A one-dimensional cluster ABCD with contact forces

The real line holds one particle A of mass 1, one particle B of mass 1, one particle C of mass 2 and one particle D of mass 4. H = Σpᵢ²/2mᵢ + Σgᵢⱼδ(xᵢ − xⱼ) over six pairs (ħ = 1), where g(AB) = 0, g(AC) = −3, g(AD) = −1, g(BC) = −4, g(BD) = −1 and g(CD) = −1. Is ABCD stable, and where is the bottom E of its spectrum?

Decimal bounds, including those on the margin of stability, are rounded outwards (lower ones down, upper ones up). Percentages come from the printed bounds.

A pair of reduced mass μ has the cusp exp(−κ|x|), with κ = −μg: κ(AB) = 0 × 1/2 = 0, κ(AC) = 3 × 2/3 = 2, κ(AD) = 1 × 4/5 = 4/5, κ(BC) = 4 × 2/3 = 8/3, κ(BD) = 1 × 4/5 = 4/5 and κ(CD) = 1 × 4/3 = 4/3. So AC is bound at −½ × 2 × 3 = −3, AD is bound at −½ × 4/5 × 1 = −2/5, BC is bound at −½ × 8/3 × 4 = −16/3, BD is bound at −½ × 4/5 × 1 = −2/5 and CD is bound at −½ × 4/3 × 1 = −2/3.

Hall–Post: the internal kinetic energy is the sum of the pairs' relative ones with weights (mᵢ + mⱼ)/8, and each weight divides that pair's energy. That gives E ≥ −3/(3/8) − (2/5)/(5/8) − (16/3)/(3/8) − (2/5)/(5/8) − (2/3)/(3/4) = −5488/225 ≥ −24.3912.

Barta: E is at least the least Hψ/ψ of any positive ψ. The product ψ of the six cusps cancels every δ, and decays in each gap at the rate a = Σκ of the pairs spanning it. With vᵢ = −∂ᵢ ln ψ/mᵢ, the twelve orderings up to reflection have
ordering | a | v | Hψ/ψ = −Σ½mv² | probability
ABCD | 14/5, 94/15, 44/15 | −14/5, −52/15, 5/3, 11/15 | −3101/225 | 0.0982
ABDC | 14/5, 94/15, 6 | −14/5, −52/15, 1/15, 3 | −4261/225 | 0.0480
ACBD | 14/5, 24/5, 44/15 | −14/5, −1, 28/15, 11/15 | −1741/225 | 0.1282
ACDB | 14/5, 24/5, 52/15 | −14/5, −1, 1/3, 52/15 | −2509/225 | 0.1085
ADBC | 14/5, 62/15, 6 | −14/5, −1/3, −28/15, 3 | −3349/225 | 0.0728
ADCB | 14/5, 62/15, 52/15 | −14/5, −1/3, 1/3, 52/15 | −2309/225 | 0.1260
BACD | 52/15, 94/15, 44/15 | −52/15, −14/5, 5/3, 11/15 | −3101/225 | 0.0793
BADC | 52/15, 94/15, 6 | −52/15, −14/5, 1/15, 3 | −4261/225 | 0.0388
BCAD | 52/15, 62/15, 44/15 | −52/15, −1/3, 6/5, 11/15 | −1781/225 | 0.1203
BDAC | 52/15, 24/5, 6 | −52/15, −1/3, −6/5, 3 | −3589/225 | 0.0506
CABD | 6, 24/5, 44/15 | −3, 6/5, 28/15, 11/15 | −2821/225 | 0.0598
CBAD | 6, 62/15, 44/15 | −3, 28/15, 6/5, 11/15 | −2821/225 | 0.0695
The least value, in ABDC and BADC, proves E ≥ −4261/225 ≥ −18.9378. The probabilities go as 1/Πa, and averaging with their unrounded values gives E ≤ −12.0493.

The v need not be a gradient. Squaring ∂ᵢ + mᵢvᵢ proves E ≥ −max Σ½mv² whenever the separation speeds of two neighbours, before and after their exchange, add up to at least −2g: 0 for AB, 6 for AC, 2 for AD, 8 for BC, 2 for BD and 2 for CD. The optimum rounds to this, with v reversed and negated in mirror images.
ordering | v | Σ½mv²
ABCD | −2.73, −3.33, 1.19, 0.92 | 12.3798
ABDC | −2.33, −2.84, 0.11, 2.38 | 12.43585
ACBD | −3.48, −1.41, 2.07, 1.06 | 12.43295
ACDB | −3.29, −0.89, 0.41, 3.42 | 12.38855
ADBC | −2.44, −0.46, −1.41, 2.83 | 12.40295
ADCB | −2.8, −0.44, 0.26, 4.02 | 12.455
BACD | −3.33, −2.73, 1.19, 0.92 | 12.3798
BADC | −2.84, −2.33, 0.11, 2.38 | 12.43585
BCAD | −4.2, −0.68, 1.4, 1.04 | 12.4256
BDAC | −2.9, −0.42, −0.86, 2.74 | 12.4352
CABD | −3.04, 0.89, 1.42, 0.94 | 12.41305
CBAD | −3.04, 1.44, 0.91, 0.93 | 12.42225
In ADCB, for instance, AD has 2.36 − 0.36 = 2 with DACB, DC has 0.7 + 1.3 = 2 with ACDB and CB has 3.76 + 4.24 = 8 with ADBC. Hence E ≥ −12.455.

For an upper bound, let the rate in a gap depend freely on the two groups that it separates: a = 2.9 for A–BCD, 3.6 for B–ACD, 5.8 for C–ABD, 3.5 for D–ABC, 6.1 for AB–CD, 5.2 for AC–BD and 4.6 for AD–BC.
ordering | probability, rounded to sum to 1 | v | Σ½mv² | contacts Σga
ABCD | 0.0982 | −2.9, −3.2, 1.3, 0.875 | 12.55 | −24.4 − 3.5 = −27.9
ABDC | 0.0592 | −2.9, −3.2, 0.075, 2.9 | 17.75 | −6.1 − 5.8 = −11.9
ACBD | 0.1151 | −2.9, −1.15, 1.7, 0.875 | 8.504 | −8.7 − 20.8 − 3.5 = −33
ACDB | 0.1120 | −2.9, −1.15, 0.4, 3.6 | 12.33 | −8.7 − 5.2 − 3.6 = −17.5
ADBC | 0.0785 | −2.9, −0.425, −1.2, 2.9 | 13.70 | −2.9 − 4.6 − 23.2 = −30.7
ADCB | 0.1266 | −2.9, −0.425, 0.5, 3.6 | 11.30 | −2.9 − 4.6 − 14.4 = −21.9
BACD | 0.0791 | −3.6, −2.5, 1.3, 0.875 | 12.83 | −18.3 − 3.5 = −21.8
BADC | 0.0477 | −3.6, −2.5, 0.075, 2.9 | 18.03 | −6.1 − 5.8 = −11.9
BCAD | 0.1049 | −3.6, −0.5, 1.1, 0.875 | 8.866 | −14.4 − 13.8 − 3.5 = −31.7
BDAC | 0.0560 | −3.6, −0.4, −0.6, 2.9 | 15.39 | −3.6 − 5.2 − 17.4 = −26.2
CABD | 0.0576 | −2.9, 0.6, 1.7, 0.875 | 11.57 | −17.4 − 3.5 = −20.9
CBAD | 0.0651 | −2.9, 1.2, 1.1, 0.875 | 11.27 | −23.2 − 3.5 = −26.7
The unrounded entries give E ≤ −12.1982, and sums of 3, 8 and 24 such functions give −12.2218, −12.2608 and −12.2930 (1.3 s).

Against E ≤ −12.2930, relative gaps are 98% for Hall–Post, 54% for Barta and 1.0% for the unrounded v, whose bound is −12.4170 (30 ms). Uncertified, the optimum's multipliers (and the trial state) give probability 0.128 (0.127) to ADCB, 0.114 (0.112) to ACDB and 0.092 (0.106) to ACBD, the trial state's three likeliest orderings, while ⟨δ⟩ is 1.42 (1.48) for AB, 2.34 (2.30) for AC, 1.78 (1.79) for AD, 2.91 (2.88) for BC, 1.95 (1.94) for BD and 2.44 (2.42) for CD.

The same bound on the fragments gives thresholds of at least −8.5604 for D + ABC, at least −7.5682 for A + BCD, −86/15 for AD + BC, at least −5.0604 for B + ACD, −17/5 for AC + BD, at least −0.8082 for C + ABD and −2/3 for AB + CD. So ABCD is stable, by at least 3.7326, or about 30% of |E|.